A sum of squares for free fermions on an infinite decorated chain of three sites per cell

The c are fermion operators, and n = c†c. The number of particles is free. H is the sum of h over all shifts of the site numbers by multiples of 3. Enclose the ground-state energy per cell, e₀, for
  h = −(c†₁c₂ + c†₁c₄ + 3c†₂c₃ + 2c†₂c₅ + c†₃c₄ + h.c.)

Bounds are rounded outwards (lower ones down, upper ones up). Percentages come from the rounded numbers as printed.

The aim is to write the energy as a constant plus squares A†A, whose means cannot be negative. H is unchanged by complex conjugation and shifts. Average the ground state over the group that these generate, and write ≃ between operators that then have equal means. Then h ≃ −2c†₁c₂ − 2c†₁c₄ − 6c†₂c₃ − 4c†₂c₅ − 2c†₃c₄. Take
  A₁ = c₁ − 12c₂ + 9c₃ − 4c₄ + 6c₅
    A₁†A₁ = n₁ + 144n₂ + 81n₃ + 16n₄ + 36n₅ − (12c†₁c₂ − 9c†₁c₃ + 4c†₁c₄ − 6c†₁c₅ + 108c†₂c₃ − 48c†₂c₄ + 72c†₂c₅ + 36c†₃c₄ − 54c†₃c₅ + 24c†₄c₅ + h.c.) ≃ 17n₁ + 180n₂ + 81n₃ − 72c†₁c₂ + 18c†₁c₃ − 8c†₁c₄ + 12c†₁c₅ − 216c†₂c₃ + 96c†₂c₄ − 144c†₂c₅ − 72c†₃c₄ + 108c†₃c₅
  A₂ = 3c₁ − 5c₄ + 3c₇
    A₂†A₂ = 9n₁ + 25n₄ + 9n₇ − (15c†₁c₄ − 9c†₁c₇ + 15c†₄c₇ + h.c.) ≃ 43n₁ − 60c†₁c₄ + 18c†₁c₇
  A₃ = c†₁ + 12c†₂ + 9c†₃ + 4c†₄ + 6c†₅
    A₃†A₃ = 278 − n₁ − 144n₂ − 81n₃ − 16n₄ − 36n₅ − (12c†₁c₂ + 9c†₁c₃ + 4c†₁c₄ + 6c†₁c₅ + 108c†₂c₃ + 48c†₂c₄ + 72c†₂c₅ + 36c†₃c₄ + 54c†₃c₅ + 24c†₄c₅ + h.c.) ≃ 278 − 17n₁ − 180n₂ − 81n₃ − 72c†₁c₂ − 18c†₁c₃ − 8c†₁c₄ − 12c†₁c₅ − 216c†₂c₃ − 96c†₂c₄ − 144c†₂c₅ − 72c†₃c₄ − 108c†₃c₅
  A₄ = 3c†₁ + 5c†₄ + 3c†₇
    A₄†A₄ = 43 − 9n₁ − 25n₄ − 9n₇ − (15c†₁c₄ + 9c†₁c₇ + 15c†₄c₇ + h.c.) ≃ 43 − 43n₁ − 60c†₁c₄ − 18c†₁c₇
Let W = A₁†A₁ + A₂†A₂ + A₃†A₃ + A₄†A₄, and compare it with the energy term by term:
operator | coefficient in W | in 72h
c†₁c₂ | −72 − 72 = −144 | −144
c†₁c₄ | −8 − 60 − 8 − 60 = −136 | −144
c†₂c₃ | −216 − 216 = −432 | −432
c†₂c₅ | −144 − 144 = −288 | −288
c†₃c₄ | −72 − 72 = −144 | −144
n₁ | 17 + 43 − 17 − 43 = 0 | 0
c†₁c₃ | 18 − 18 = 0 | 0
c†₁c₅ | 12 − 12 = 0 | 0
n₂ | 180 − 180 = 0 | 0
c†₂c₄ | 96 − 96 = 0 | 0
n₃ | 81 − 81 = 0 | 0
c†₃c₅ | 108 − 108 = 0 | 0
c†₁c₇ | 18 − 18 = 0 | 0
1 | 278 + 43 = 321 | 0
So 72h ≃ W − 321 − 8c†₁c₄. As ⟨W⟩ ≥ 0 and products of n's have means in [0, 1] and the other terms in [−½, ½], e₀ ≥ (−321 − 4)/72 = −325/72 ≥ −4.5139.

For an upper bound, take the product (unnormalized; a ket lists its sites' occupations, and its own creation operators stand in the order of those sites), repeated every six sites:
  |10⟩ + |01⟩ on sites 1 and 4, with ⟨c†₁c₄⟩ = 1/2
  |1100⟩ − 3|1010⟩ − 3|1001⟩ − 3|0110⟩ − 3|0101⟩ − |0011⟩ on sites 2, 3, 5 and 6, with ⟨c†₂c₃⟩ = ⟨c†₅c₆⟩ = 9/19, ⟨c†₂c₅⟩ = 3/19
The blocks are created one after another. Between two of them, hopping has mean 0, and densities are independent. For two cells, this gives −2·(1/2) − 12·(9/19) − 4·(3/19) = −139/19 from the hopping. So per cell ⟨h⟩ = −139/38 ≤ −3.6578.

Hence −4.5139 ≤ e₀ ≤ −3.6578, a gap of 23% of the energy that the trial state gains by hopping (3.658 per cell). A ring of 12 sites gives −3.986 (uncertified).